Quantum bond vibrations in the anion of [14]annulene, C₁₄H₁₄⁻

In a Su–Schrieffer–Heeger model without Coulomb terms, 15 π electrons in all, each of spin ½, move on 14 carbon atoms, bonded along 1–2–3–4–5–6–7–8–9–10–11–12–13–14–1. The one-electron matrix h has −t on each of the 14 bonds, and each t is the coordinate of its own untruncated oscillator, with the potential (t − 1)²/κ and the quantum ω. In units of an unstrained bond's hopping, κ = 0.4 and ω = 0.05. Enclose the ground energy E, counted from the free oscillators' zero-point energy.

Bounds are rounded outwards (lower ones down, upper ones up), and both terms of a bond's energy are rounded so as to lower it. The tables' gaps come from the printed numbers.

At t = 1, det(x + h) = (x − 2)(x + 2)(x³ + x² − 2x − 1)²(x³ − x² − 2x + 1)². The occupied Hückel levels are −2.000, −1.802, −1.802, −1.247, −1.247, −0.445, −0.445, 0.445, the last singly, which give −17.531. A Lewis structure that doubles 1–14, 2–3, 4–5, 6–7, 8–9, 10–11, at t = 1.4, gives E ≤ −6·2.4 = −14.4.

At any geometry the electrons' energy is at least −tr|X| + μ, with X = h − μ, and tr|X| ≤ tr(A + XA⁻¹X)/2 for every matrix A > 0. That is quadratic in the t's, so H lies above a set of softened harmonic oscillators. For μ = 0 and a diagonal A, each atom adds −A/2. A bond gains −ct², with c the mean of 1/A on its two atoms, and its ground energy is −c/(1 − κc) + (ω/2)(√(1 − κc) − 1).
A = 1.8, as in McClelland's bound, gives E ≥ −14·0.9 − 14(0.7143 + 0.003) = −22.6422.

From above, relaxing the bonds to t = 1 + κp, with p the bond order, moves the levels to −2.50, −2.25, −2.25, −1.56, −1.56, −0.59, −0.52, 0.52, at an elastic cost of 2.217. From the unrounded levels, that determinant gives E ≤ −19.743, and mixing in states with one phonon and one electron–hole pair gives E ≤ −19.766 (30 ms). The tables give upper minus lower bound relative to the upper bound's gain over Hückel, here 2.235. The choice A = |X|, with μ at the Fermi level, makes the inequality exact at one geometry, but here μ lies on the half-filled level, so |X| is singular. The first row is worked above, and the last bound is a separate certificate with a full matrix A.
A | E ≥ | gap
a number | −22.6422 | 129%
optimized (20 ms) | −19.977 | 9.4%

The optimized A leaves frequencies of 0.35, 0.39, 0.39, 0.49, 0.49, 0.61, 0.61, 0.72, 0.72, 0.80, 0.80, 0.86, 0.86, 0.87 times ω. Against the determinant it loses 0.234, 46% of that in the potential's minimum and 54% in zero-point energy, while the phonon admixture gains 0.023. Uncertified:
bonds | relaxed t | mean t in the lower bound
1–2, 8–9 | 1.21 | 1.25
1–14, 2–3, 7–8, 9–10 | 1.28 | 1.25
3–4, 6–7, 10–11, 13–14 | 1.23 | 1.25
4–5, 5–6, 11–12, 12–13 | 1.26 | 1.25

one change | range of relaxed t | E ≥, optimized A | E ≤ | gap
ω = 0.03 | as above | −19.923 | −19.758 | 7.4%
ω = 0.3 | as above | −20.435 | −19.843 | 26%
ω = 0.5 | as above | −20.723 | −19.889 | 35%
ω = 1 | as above | −21.352 | −19.979 | 56%
κ = 0.1 | 1.06 to 1.07 | −18.184 | −18.091 | 17%
κ = 0.2 | 1.11 to 1.14 | −18.787 | −18.649 | 12%
κ = 0.3 | 1.16 to 1.21 | −19.383 | −19.208 | 10%
κ = 1.2 | 1.60 to 1.89 | −24.782 | −24.234 | 8.2%
κ = 1.5 | 1.72 to 2.12 | −26.649 | −25.915 | 8.8%